Charge transfer with three strictly correlated electrons on 6 sites of a square lattice

A finite lattice model has three electrons, at most one per site. The sites are A (0,0), B (1,0), C (2,0), D (1,1), E (2,1), F (1,2):

  A B C
    D E
    F

The softened Coulomb pair energy 120/√(r² + 1) is rounded to w = 85, 69, 54, 49 at squared distances r² = 1, 2, 4, 5. For 0 ≤ x ≤ 0.8 the mean occupations are ρ = A 0.8 − x, B 0.45, C 0.2 + x, D 0.75, E x, F 0.8 − x. A plan is a mixture of configurations (lists of occupied sites) with these means, and V(x) is the least mean repulsion of any plan.

The pair energies are
   B  C  D  E  F
A 85 54 69 49 49
B    85 85 69 54
C       69 85 49
D          85 85
E             69

Lower bounds. For a potential u on the sites, let c be the least of repulsion minus summed u over the 20 configurations. Averaging over a plan gives V(x) ≥ c + Σ u_i ρ_i(x), a line of slope u_C + u_E − u_A − u_F. Each u below is optimal at the stated x, and a configuration that attains c is in brackets.
1. At x = 0, u = (15, 36, 0, 51, 11, 11) has c = 188 − 62 = 126 (ABF) and Σuρ = 75.25 − 15x, so V ≥ 201.25 − 15x.
2. At x = 0.8, u = (0, 51, 51, 51, 51, 0) has c = 188 − 102 = 86 (ACE) and Σuρ = 71.4 + 102x, so V ≥ 157.4 + 102x.
3. Lines 1 and 2 cross at x ≈ 0.37, where u = (0, 43, 22, 58, 26, 11) has c = 192 − 80 = 112 (ACD) and Σuρ = 76.05 + 37x, so V ≥ 188.05 + 37x.
4. Lines 1 and 3 cross at x ≈ 0.25, where u = (0, 29, 8, 51, 19, 11) has c = 192 − 59 = 133 (ACD) and Σuρ = 61.7 + 16x, so V ≥ 194.7 + 16x.
5. Lines 2 and 3 cross at x ≈ 0.47, where u = (0, 43, 43, 58, 47, 11) has c = 192 − 101 = 91 (ACD) and Σuρ = 80.25 + 79x, so V ≥ 171.25 + 79x.
6. Lines 1 and 4 cross at x ≈ 0.21, where u = (7, 36, 0, 43, 11, 3) has c = 188 − 46 = 142 (ABF) and Σuρ = 56.45 + x, so V ≥ 198.45 + x.
7. Lines 3 and 4 cross at x ≈ 0.32, where u = (0, 36, 15, 58, 26, 11) has c = 192 − 73 = 119 (ACD) and Σuρ = 71.5 + 30x, so V ≥ 190.5 + 30x.
8. Lines 2 and 5 cross at x ≈ 0.60, where u = (0, 47, 47, 51, 47, 0) has c = 192 − 98 = 94 (ACD) and Σuρ = 68.8 + 94x, so V ≥ 162.8 + 94x.
9. Lines 5 and 8 cross at x ≈ 0.56, where u = (0, 43, 43, 51, 47, 4) has c = 192 − 94 = 98 (ACD) and Σuρ = 69.4 + 86x, so V ≥ 167.4 + 86x.

Upper bounds. At both ends, and wherever the highest line changes, a plan attains it:
x = 0: 0.35 ADF + 0.25 ABF + 0.2 ACD + 0.2 BDF costs 0.35·203 + 0.25·188 + 0.2·192 + 0.2·224 = 201.25.
Lines 1 and 6, x = 2.8/16 = 0.175: 0.375 BDF + 0.2 ACD + 0.175 ACF + 0.175 ADE + 0.075 ABF costs 0.375·224 + 0.2·192 + 0.175·152 + 0.175·203 + 0.075·188 = 198.625.
Lines 6 and 4, x = 3.75/15 = 0.25: 0.35 ACD + 0.3 BDF + 0.15 BEF + 0.1 ACF + 0.1 ADE costs 0.35·192 + 0.3·224 + 0.15·192 + 0.1·152 + 0.1·203 = 198.7.
Lines 4 and 7, x = 4.2/14 = 0.3: 0.45 ACD + 0.25 BEF + 0.2 BDF + 0.05 ADE + 0.05 CDF costs 0.45·192 + 0.25·192 + 0.2·224 + 0.05·203 + 0.05·203 = 199.5.
Lines 7 and 3, x = 2.45/7 = 0.35: 0.45 ACD + 0.25 BEF + 0.1 BDE + 0.1 BDF + 0.1 CDF costs 0.45·192 + 0.25·192 + 0.1·239 + 0.1·224 + 0.1·203 = 201.
Lines 3 and 5, x = 16.8/42 = 0.4: 0.4 ACD + 0.2 BDE + 0.2 BEF + 0.15 CDF + 0.05 BCF costs 0.4·192 + 0.2·239 + 0.2·192 + 0.15·203 + 0.05·188 = 202.85.
Lines 5 and 9, x = 3.85/7 = 0.55: 0.3 CDE + 0.25 ACD + 0.2 BCF + 0.2 BDE + 0.05 BEF costs 0.3·239 + 0.25·192 + 0.2·188 + 0.2·239 + 0.05·192 = 214.7.
Lines 9 and 8, x = 4.6/8 = 0.575: 0.325 CDE + 0.225 BCF + 0.225 BDE + 0.2 ACD + 0.025 ACE costs 0.325·239 + 0.225·188 + 0.225·239 + 0.2·192 + 0.025·188 = 216.85.
Lines 8 and 2, x = 5.4/8 = 0.675: 0.425 CDE + 0.2 BCD + 0.125 ACE + 0.125 BCF + 0.125 BDE costs 0.425·239 + 0.2·239 + 0.125·188 + 0.125·188 + 0.125·239 = 226.25.
x = 0.8: 0.55 CDE + 0.25 BCE + 0.2 BCD costs 0.55·239 + 0.25·239 + 0.2·239 = 239.
Mixing neighbouring plans attains it in between, so V is exact throughout. Its greatest sag below its end-to-end chord is 17.28, and relative to that the largest gap was 36% with 2 lines, 17% with 3 or 4, 3.4% with 5 to 7 and 0.54% with 8.

At a kink two potentials are optimal, so their difference stops a combination of counts n from fluctuating:
x | slope | in every optimal plan
0.175 | −15 → 1 | n(BCE) = 1
0.25 | 1 → 16 | n(AB) = 1
0.3 | 16 → 30 | n(AF) = 1
0.35 | 30 → 37 | n(BC) = 1
0.4 | 37 → 79 | n(CE) = 1
0.55 | 79 → 86 | n(DF) = 1
0.575 | 86 → 94 | n(BC) − n(F) = 1
0.675 | 94 → 102 | n(BCE) = 2
For any bias b between 37 and 79, V(x) − bx is least at x = 0.4.